The Neumann gap of a polyomino of 21 squares

· · · A B · · ·
· C D E · · · ·
· F G H I J · ·
K L M · N O P Q
R · · · · · S ·
T U · · · · · ·

With ∂ψ/∂n = 0 on the boundary of these 21 unit squares, the continuum −∇² has λ₁ = 0. Bound λ₂. Refine the bounds with high-order elements.

Bounds are rounded outwards (lower ones down, upper ones up). Widths come from the printed bounds.

Let m be the mean of ψ on a square. Over adjacent pairs, Σ(m − m′)² ≤ ∫|∇ψ|², and the variance within the squares is at most ∫|∇ψ|²/π². Adding the variances between and within them gives 1/λ₂ ≤ 1/a + 1/π², where a is the gap of the squares' graph Laplacian.

Dropping CF, DG, LM and NO leaves a tree. Join every pair of squares by its path. By Cauchy–Schwarz, 21/a is at most the largest total length of the paths through one link.

link | smaller side | sizes | each side's summed distances to it | total length
GH | FGKLMRTU | 8, 13 | 22, 33 | 8×13 + 13×22 + 8×33 = 654
FG | FKLRTU | 6, 15 | 15, 47 | 6×15 + 15×15 + 6×47 = 597
HI | IJNOPQS | 7, 14 | 15, 41 | 7×14 + 14×15 + 7×41 = 595
FL | KLRTU | 5, 16 | 10, 62 | 5×16 + 16×10 + 5×62 = 550
IJ | JOPQS | 5, 16 | 9, 56 | 5×16 + 16×9 + 5×56 = 504
KL | KRTU | 4, 17 | 6, 78 | 4×17 + 17×6 + 4×78 = 482
JO | OPQS | 4, 17 | 5, 72 | 4×17 + 17×5 + 4×72 = 441
EH | ABCDE | 5, 16 | 6, 52 | 5×16 + 16×6 + 5×52 = 436
KR | RTU | 3, 18 | 3, 95 | 3×18 + 18×3 + 3×95 = 393
OP | PQS | 3, 18 | 2, 89 | 3×18 + 18×2 + 3×89 = 357
RT | TU | 2, 19 | 1, 113 | 2×19 + 19×1 + 2×113 = 283
AE | AB | 2, 19 | 1, 71 | 2×19 + 19×1 + 2×71 = 199
DE | CD | 2, 19 | 1, 71 | 2×19 + 19×1 + 2×71 = 199
TU | U | 1, 20 | 0, 132 | 20 + 132 = 152
PQ | Q | 1, 20 | 0, 108 | 20 + 108 = 128
PS | S | 1, 20 | 0, 108 | 20 + 108 = 128
AB | B | 1, 20 | 0, 90 | 20 + 90 = 110
CD | C | 1, 20 | 0, 90 | 20 + 90 = 110
IN | N | 1, 20 | 0, 69 | 20 + 69 = 89
GM | M | 1, 20 | 0, 67 | 20 + 67 = 87

So a ≥ 7/218 and λ₂ ≥ 0.0320. The full Laplacian has the diagonal (2, 1, 2, 3, 3, 3, 4, 3, 3, 2, 2, 3, 2, 2, 3, 3, 1, 2, 1, 2, 1). With 0.0676 taken off it, the pivots are 1.93, 0.415, 1.93, 2.41, 1.36, 2.27, 2.67, 1.46, 2.25, 1.49, 1.93, 1.73, 0.172, 0.729, −1.52, 3.59, 0.654, 1.83, 0.341, 1.07, 1.8×10⁻⁵. Only O's is negative, so a > 0.0676 and λ₂ ≥ 0.0671. From above, try a bilinear ψ with these corner values:

  ·   ·   ·   1   1   1   ·   ·   ·
  ·   5   4   1   1   1   ·   ·   ·
  ·   6   5   1  −4 −12 −14   ·   ·
 14  11   7   3  −8 −13 −17 −21 −22
 16  14   8   7 −12 −14 −19 −21 −22
 20  21  23   ·   ·   · −21 −21   ·
 22  22  23   ·   ·   ·   ·   ·   ·

Summed from A to U, ∫|∇ψ|² = (0 + 0 + 12 + 76 + 100 + 120 + 120 + 426 + 300 + 82 + 76 + 178 + 84 + 120 + 136 + 64 + 6 + 192 + 16 + 16 + 16)/6 = 1070/3, ∫ψ² = (36 + 36 + 906 + 310 + 46 + 1950 + 636 + 348 + 3228 + 7096 + 6844 + 3688 + 1446 + 5028 + 8998 + 13720 + 16644 + 11436 + 15136 + 16264 + 17830)/36 = 65813/18 and ∫ψ = −9/4. Without its mean, ψ gives λ₂ ≤ 0.0976. On triangles of diameter h, Crouzeix–Raviart elements with Liu's correction, and conforming linear ones, give these lower and upper bounds:

h | edges | lower | upper | width/upper | time
1 | 144 | 0.0763 | 0.0993 | 23% | 20 ms
1/2 | 540 | 0.0820 | 0.0913 | 10% | 30 ms
1/4 | 2088 | 0.0846 | 0.0883 | 4.2% | 60 ms
1/8 | 8208 | 0.0856 | 0.0872 | 1.8% | 0.5 s (also bounding λ₃ to λ₆)

The finest mesh also proves λ₃ ≥ ρ = 0.185. For a normalized trial state u of energy Λ < ρ and a field σ with div σ = −Λu and σ·n = 0 on the walls, let η² = ∫|σ − ∇u|². Lehmann–Goerisch gives 1/λ₂ ≤ 1/Λ + ρη²/(Λ²(ρ − Λ)).

degree | triangles | η² | lower | upper Λ | width/upper | time
2 | 84 | 0.00295 | 0.0831 | 0.0885 | 6.1% | 30 ms
3 | 348, graded | 3.7×10⁻⁵ | 0.086344 | 0.086414 | 0.081% | 70 ms
4 | 612, graded | 1.02×10⁻⁶ | 0.0863857 | 0.0863877 | 0.0023% | 0.2 s